Quantum Max Cut on a graph with 5 vertices and 6 edges, with weights

On 5 qubits, hᵢⱼ = (1 − SWAPᵢⱼ)/2 projects on a singlet. Bound the top eigenvalue λ of Σ w hᵢⱼ over the 6 edges:
w = 2 on 2–4
w = 1 on 1–2, 2–3, 2–5, 3–4, 4–5

Bounds are rounded outwards (lower ones down, upper ones up). Percentages come from the printed bounds, and the share of λ that the matching achieves is rounded down.

Any state's score bounds λ from below. A maximum cut, {1,3,4,5} | {2}, misses 3–4, 4–5, and scores 5/2 as a product state. Singlets on the matching 2–4 leave 1/4 on the other edges, and score 2 + 5/4 = 3.25.

From above, a star of d edges has Σh ≤ (d+1)/2, so the positive parts of 2⟨h⟩ − 1 form a fractional matching. Its dual, yᵢ + yⱼ ≥ w with y = 1 on {2,4} (0 elsewhere), gives λ ≤ (7 + 2)/2 = 4.5.

Squares of Hermitian operators are nonnegative, and expand by h² = h and {hᵢⱼ, hᵢₖ} = (hᵢⱼ + hᵢₖ − hⱼₖ)/2. Images are under (3 5).
  (8 − 5h₁₂ − 2(h₂₃ + h₂₅) − 4h₂₄)² = 64 − 35h₁₂ − 17(h₂₃ + h₂₅) − 30h₂₄ − 5(h₁₃ + h₁₅) − 10h₁₄ − 4(h₃₄ + h₄₅) − 2h₃₅, weight 4
  (10 − 6h₁₂ − 3(h₂₃ + h₂₅) − 5h₂₄)² = 100 − 51h₁₂ − 30(h₂₃ + h₂₅) − 45h₂₄ − 9(h₁₃ + h₁₅) − 15h₁₄ − 7.5(h₃₄ + h₄₅) − 4.5h₃₅, weight 2
  (7 − 4(h₂₄ + h₃₄ + h₄₅))² = 49 − 24(h₂₄ + h₃₄ + h₄₅) − 8(h₂₃ + h₂₅ + h₃₅), weight 6
  (3 − 2(h₂₃ + h₂₄ + h₃₄))² = 9 − 6(h₂₃ + h₂₄ + h₃₄), weight 11, 2 images
The weighted sum is ≥ 0, with constant 4×64 + 2×100 + 6×49 + 2×11×9 = 948. Dropping non-edges, each coefficient of −h should reach 242w:
  1–2: 4×35 + 2×51 = 242
  2–3, 2–5: 4×17 + 2×30 + 6×8 + 11×6 = 242
  2–4: 4×30 + 2×45 + 6×24 + 2×11×6 = 486
  3–4, 4–5: 4×4 + 2×7.5 + 6×24 + 11×6 = 241, short by 1 each
Since h ≤ 1, λ ≤ (948 + 2)/242 < 3.9257.

Diagonalization certifies 3.70710 ≤ λ ≤ 3.70711. Measured from the lower end, the stars are 21% off and these squares 5.9%. At level k of a hierarchy, a semidefinite program finds the best sum of squares of degree-k polynomials in Paulis or swaps:
  Pauli level 1 (7 moments): λ ≤ 4.7501, 28% off
  swap level 1 (16 moments): λ ≤ 3.7692, 1.7% off
  Pauli level 2 (16 moments): λ ≤ 3.70711, <0.001% off
  swap level 2 (16 moments): λ ≤ 3.70711, <0.001% off

Uncertified ⟨h⟩ at swap level 1 (in brackets, the top eigenstate), for one edge of each symmetry class: 0.85 (0.85) on 1–2, 0.35 (0.32) on 2–3, 0.43 (0.43) on 2–4, 0.68 (0.68) on 3–4.

Total spin 5/2 scores 0. For each lower total spin S, the top eigenvalue, and its bound from swap level 1 with ⟨hS²⟩ = S(S+1)⟨h⟩ imposed:
  S = 3/2, irrep [4,1], dimension 5 − 1 = 4: x/2 ≈ 3.347, where x³ − 12x² + 40x − 30 = 0; bound 3.347
  S = 1/2, irrep [3,2], dimension 10 − 5 = 5: x/2 ≈ 3.707, where x² − 12x + 34 = 0; bound 3.708
Only S = 1/2 has a bound reaching λ.

By the printed squares alone, the matching achieves 3.25/3.9257 ≥ 82.7% of λ.